Free energy of the Ising ferromagnet on the honeycomb lattice with two types of bond

The infinite honeycomb lattice has sites A to F in each cell (x,y). With a bare letter meaning cell 0, the bonds of type 1 are the translates of A–B, A–F(0,−1), B–E(1,−1), C–D(−1,0), C–E and D–F; those of type 2 are the translates of A–C, B–D and E–F. Each site has a spin + or −, and δᵢⱼ is 1 for equal spins and 0 otherwise. The Boltzmann weight has a factor 6^δᵢⱼ for each bond of type 1 and (5/4)^δᵢⱼ for each bond of type 2. Up to a shift of the energy's zero, that is H = −ΣJσᵢσⱼ with βJ₁ = 0.896 and βJ₂ = 0.112. Z sums these weights on a box of N sites with free boundaries. Bound p = lim (ln Z)/N, which is −βf per site.

Bounds are rounded outwards (lower ones down, upper ones up). Gaps and percentages come from the printed numbers.

Give the states +, − independent probabilities (35/36, 1/36) on every site. By Gibbs–Bogoliubov, p is at least any state's entropy plus its mean log weight, here 0.1269 + 0.9460 ln 6 + 0.4730 ln(5/4), so p ≥ 1.9274.

Order the sites by y, then x, then letter, and write the weight as a product of one factor W per site, which depends on that site and on a few earlier ones, its shield. Summing over the last site turns its W into a number R(shield), and so on backwards, so each site multiplies Z by between min R and max R. Moving a positive factor from some sites in one W to their translates in another leaves p unchanged, and can make R more even. Each site is numbered 0, and its shield 1, 2, … is the first k of its list, but always includes those before the semicolon, with which it interacts.
A: F(0,−1); E(1,−1), D(−1,0), F(−1,0), F(1,−1), E(2,−1), E(−1,0), F(2,−1), F(−2,0), E(3,−1)
B: A, E(1,−1); F(1,−1), D(−1,0), E(2,−1), F(−1,0), F(2,−1), E(3,−1), E(−1,0), F(−2,0)
C: A, D(−1,0); F(−1,0), B, F(1,−1), E(2,−1), E(−1,0), F(−2,0), F(2,−1), E(3,−1)
D: B; C, F(1,−1), E(2,−1), F(−1,0), F(2,−1), E(3,−1), E(−1,0), F(−2,0), F(3,−1)
E: C; F(−1,0), D, E(−1,0), F(−2,0), F(1,−1), E(2,−1), F(2,−1), E(−2,0), E(3,−1)
F: E, D; F(1,−1), E(2,−1), F(−1,0), F(2,−1), E(3,−1), E(−1,0), F(−2,0), F(3,−1)
Shield states are listed up to reversing all spins.

With nothing moved, only the sites that interact with site 0 matter.
A: W = 6^δ₀₁, and R = 6 + 1 = 7 always.
B: W = 6^(δ₀₁ + δ₀₂), so R(++) = 36 + 1 = 37, R(+−) = 2×6 = 12.
C: W = 6^δ₀₂ · (5/4)^δ₀₁, so R(++) = 15/2 + 1 = 17/2, R(+−) = 5/4 + 6 = 29/4.
D: W = (5/4)^δ₀₁, and R = 5/4 + 1 = 9/4 always.
E: W = 6^δ₀₁, and R = 6 + 1 = 7 always.
F: W = 6^δ₀₂ · (5/4)^δ₀₁, so R(++) = 15/2 + 1 = 17/2, R(+−) = 5/4 + 6 = 29/4.
Hence 7 × 12 × 29/4 × 9/4 × 7 × 29/4 ≤ e^(6p) ≤ 7 × 37 × 17/2 × 9/4 × 7 × 17/2, and 1.858 ≤ p ≤ 2.099.

At k = 2, move factors from 1,2 of A to 2,0 of E and 1,2 of B to 0,2 of A.
A: W = 6^δ₀₁ · (1/2)^δ₁₂ · 3^δ₀₂, so R(++) = 9 + 1/2 = 19/2, R(+−) = 6 + 3 = 9.
B: W = 6^(δ₀₁ + δ₀₂) · (1/3)^δ₁₂, so R(++) = 12 + 1/3 = 37/3, R(+−) = 2×6 = 12.
C: W = 6^δ₀₂ · (5/4)^δ₀₁, so R(++) = 15/2 + 1 = 17/2, R(+−) = 5/4 + 6 = 29/4.
D: W = (5/4)^δ₀₁, and R = 5/4 + 1 = 9/4 always.
E: W = 6^δ₀₁ · 2^δ₀₂, so R(++) = 12 + 1 = 13, R(+−) = 6 + 2 = 8.
F: W = 6^δ₀₂ · (5/4)^δ₀₁, so R(++) = 15/2 + 1 = 17/2, R(+−) = 5/4 + 6 = 29/4.
Hence 9 × 12 × 29/4 × 9/4 × 8 × 29/4 ≤ e^(6p) ≤ 19/2 × 37/3 × 17/2 × 9/4 × 13 × 17/2, and 1.922 ≤ p ≤ 2.070.

At k = 3, move factors from 1,3 of A to 3,0 of D; 1,2 of A to 2,0 of E; 1,2 of B to 0,2 of A; 1,2 of C to 0,3 of A; 2,3 of C to 2,0 of F; 1,2 of E to 0,3 of C; 1,3 of E to 2,0 of D and 1,2 of F to 0,3 of E.
A: W = 6^δ₀₁ · (10/11)^δ₁₃ · (7/15)^δ₁₂ · (34/11)^δ₀₂ · (7/6)^δ₀₃, so R(+++) = 3332/363 + 14/33 = 1162/121, R(++−) = 476/55 + 49/90 = 9107/990, R(+−+) = 70/11 + 340/121 = 1110/121, R(+−−) = 6 + 119/33 = 317/33.
B: W = 6^(δ₀₁ + δ₀₂) · (11/34)^δ₁₂, so R(+++) = R(++−) = 198/17 + 11/34 = 407/34, R(+−+) = R(+−−) = 2×6 = 12.
C: W = 6^δ₀₂ · (5/4)^δ₀₁ · (6/7)^δ₁₂ · (11/16)^δ₂₃ · (17/10)^δ₀₃, so R(+++) = 1683/224 + 33/56 = 1815/224, R(++−) = 45/7 + 51/35 = 276/35, R(+−+) = 17/8 + 6 = 65/8, R(+−−) = 55/64 + 561/80 = 2519/320.
D: W = (5/4)^δ₀₁ · (11/10)^δ₀₃ · (9/8)^δ₀₂, so R(+++) = 99/64 + 1 = 163/64, R(++−) = 45/32 + 11/10 = 401/160, R(+−+) = 11/8 + 9/8 = 5/2, R(+−−) = 5/4 + 99/80 = 199/80.
E: W = 6^δ₀₁ · (15/7)^δ₀₂ · (10/17)^δ₁₂ · (8/9)^δ₁₃ · (31/26)^δ₀₃, so R(+++) = 8.0155 + 0.5229 ≈ 8.538, R(++−) = 7.563 + 0.701 = 8.264, R(+−+) = 6.359 + 1.905 = 8.264, R(+−−) = 6.000 + 2.555 = 8.555.
F: W = 6^δ₀₂ · (5/4)^δ₀₁ · (16/11)^δ₀₂ · (26/31)^δ₁₂, so R(+++) = R(++−) = 3120/341 + 26/31 = 3406/341, R(+−+) = R(+−−) = 5/4 + 96/11 = 439/44.
Hence, rounding outwards, 1110/121 × 407/34 × 2519/320 × 199/80 × 8.263 × 439/44 ≤ e^(6p) ≤ 317/33 × 12 × 65/8 × 163/64 × 8.555 × 3406/341, and 2.014 ≤ p ≤ 2.038.

Next, arbitrary moved factors are optimized for each side separately, the lower one by a local search. The upper bound is then the Markov entropy decomposition, which replaces the entropy per site by that of a site given its shield. Gaps are relative to Δ = p − 1.6448, the gain over uniformly random states, which is 0.381 at the midpoint of the best bounds.
k | shield states | p ≥ | p ≤ | gap/Δ | time
1 | 9 | 1.964 | 2.099 | 35% | 0.2 s
2 | 12 | 1.976 | 2.069 | 24% | 0.2 s
3 | 24 | 2.0212 | 2.0310 | 2.6% | 0.3 s
4 | 48 | 2.0235 | 2.0283 | 1.3% | 0.4 s
6 | 192 | 2.02548 | 2.02623 | 0.20% | 0.7 s
8 | 768 | 2.02572 | 2.02596 | 0.063% | 6 s
10 | 3,072 | 2.025809 | 2.025873 | 0.017% | 26 s

The Bethe approximation, 2.0048, lies 5.5% of Δ below the best lower bound. At k = 6, the upper bound is 2.099 with nothing moved, no better with one-site factors, 2.02625 with pairs, no better with triples and 2.02623 with four-site factors, as with all factors.

The local distribution that attains the k = 10 upper bound has, uncertified, ⟨δᵢⱼ⟩ = 0.898 on type 1 and ⟨δᵢⱼ⟩ = 0.564 on type 2, against 0.946 and 0.946 in the product state. With the weight (5/4)^(δᵢⱼ) changed to w^(δᵢⱼ), w = 25/21 gives p ≤ 2.012312 and w = 21/16 gives p ≤ 2.039823. As p is convex in ln w, with slope (1/2)⟨δᵢⱼ⟩ on type 2, chords to p ≥ 2.025809 prove 0.553 ≤ ⟨δᵢⱼ⟩ ≤ 0.575, averaged over bonds of type 2.